A particle in a polyiamond of 18 triangles

·· ▲A ▼B ▲C ▼D ··
·· ▼E ▲F ▼G ▲H ··
·· ▲I ▼J ▲K ▼L ▲M
▲N ▼O ▲P ▼Q ▲R ··

These equilateral triangles of side 1 are joined along their common edges. Bound the lowest eigenvalue λ₁ of the continuum −∇² with hard walls. Which corners limit the accuracy?

Bounds are rounded outwards (lower ones down, upper ones up), and the tabulated levels μ are rounded down. Gaps come from the printed bounds.

The area is 9√3/2, so Faber–Krahn gives λ₁ ≥ 2.331. Along the three lattice directions, chord lengths ℓ are at most (4, 4, 3) in J; (4, 3, 3) in K and Q; (3, 3, 3) in L. Each chord costs at least π²/ℓ², |∇ψ|² is 2/3 of the three squared derivatives' sum, and no triangle, listed or not, has a smaller Σ1/ℓ² than the first, so λ₁ ≥ (2π²/3)(1/16 + 1/16 + 1/9) ≥ 1.553.

Crouzeix–Raviart functions are linear on each triangle and match only at edge midpoints. Their lowest level μ obeys μu = 16u − 4s, where s sums u over the other edges of an edge's two triangles. By Collatz–Wielandt, the largest s/u for any positive u on the 20 inner edges bounds μ from below:

edge | u | s | s/u ≤
AB | 12 | 16 + 22 = 38 | 3.167
AE | 16 | 12 + 40 = 52 | 3.250
BC | 22 | 12 + 19 + 41 = 72 | 3.273
CD | 19 | 22 + 41 = 63 | 3.316
CG | 41 | 22 + 19 + 55 + 40 = 136 | 3.318
EF | 40 | 16 + 55 + 62 = 133 | 3.325
FG | 55 | 41 + 40 + 62 + 40 = 183 | 3.328
FJ | 62 | 40 + 55 + 46 + 65 = 206 | 3.323
GH | 40 | 41 + 55 + 37 = 133 | 3.325
HL | 37 | 40 + 55 + 28 = 123 | 3.325
IJ | 46 | 62 + 25 + 65 = 152 | 3.305
IO | 25 | 46 + 14 + 21 = 81 | 3.240
JK | 65 | 62 + 46 + 55 + 53 = 216 | 3.324
KL | 55 | 37 + 65 + 53 + 28 = 183 | 3.328
KQ | 53 | 65 + 55 + 30 + 25 = 175 | 3.302
LM | 28 | 37 + 55 = 92 | 3.286
NO | 14 | 25 + 21 = 46 | 3.286
OP | 21 | 25 + 14 + 30 = 69 | 3.286
PQ | 30 | 53 + 21 + 25 = 99 | 3.300
QR | 25 | 53 + 30 = 83 | 3.320

So μ ≥ 16 − 4×183/55 = 148/55, from FG and KL. Liu's bound 1/λ₁ ≤ 1/μ + (0.1893h)² allows for what such functions miss on triangles of side h. With h = 1 it gives λ₁ ≥ 2.454. From above, take a continuous piecewise linear ψ with these values on the lattice with h = 1/2, where dots lie on the wall:

         ·   ·   ·   ·   ·
       ·   5   7   4   ·
     ·   6  12  11   ·
       ·  11  17  12   ·
         ·  16  18  10   ·
       ·  11  18  13   5   ·
     ·   7  13  12   ·   ·   ·
   ·   3   6   8   4   ·
 ·   ·   ·   ·   ·   ·   ·

With Σψ² = 2751 and Σψψ′ = 6491 over neighbouring pairs, λ₁ ≤ 32(8253 − 6491)/(8253 + 6491) ≤ 3.825. On finer meshes, the same two methods give:

h | edges | μ | lower | upper | gap/upper | time
1/2 | 94 | 3.16529 | 3.078 | 3.816 | 19% | 9 ms
1/4 | 404 | 3.320 | 3.295 | 3.536 | 6.8% | 20 ms
1/8 | 1672 | 3.3765 | 3.370 | 3.454 | 2.4% | 40 ms
1/16 | 6800 | 3.39763 | 3.396 | 3.427 | 0.90% | 0.3 s (also bounding λ₂ to λ₅)

The finest mesh also proves λ₂ ≥ ρ = 5.8. For a normalized trial state u of energy Λ < ρ and a field σ with div σ = −Λu, let η² = ∫|σ − ∇u|². Lehmann–Goerisch gives 1/λ₁ ≤ 1/Λ + ρη²/(Λ²(ρ − Λ)).

degree | triangles | η² | lower | upper Λ | gap/upper | time
2 | 72 | 0.051 | 3.32 | 3.45 | 3.8% | 8 ms
4 | 72 | 0.012 | 3.389 | 3.4185 | 0.86% | 10 ms
2 | 132, graded | 0.0087 | 3.397 | 3.419 | 0.64% | 10 ms
4 | 192, graded | 5.8×10⁻⁵ | 3.41086 | 3.41101 | 0.0044% | 20 ms

At a corner of angle θ, ψ grows as r to the power 180°/θ. With degree 4 and no grading, the small triangles that touch singular corners hold these shares of η²:

corner shared by | angle | exponent | share
KLMQR | 300° | 3/5 | 72.8%
EFIJ | 240° | 3/4 | 18.2%
CDGH | 240° | 3/4 | 8.6%
the other two together | – | – | 0.1%

The rest of the mesh holds 0.3%.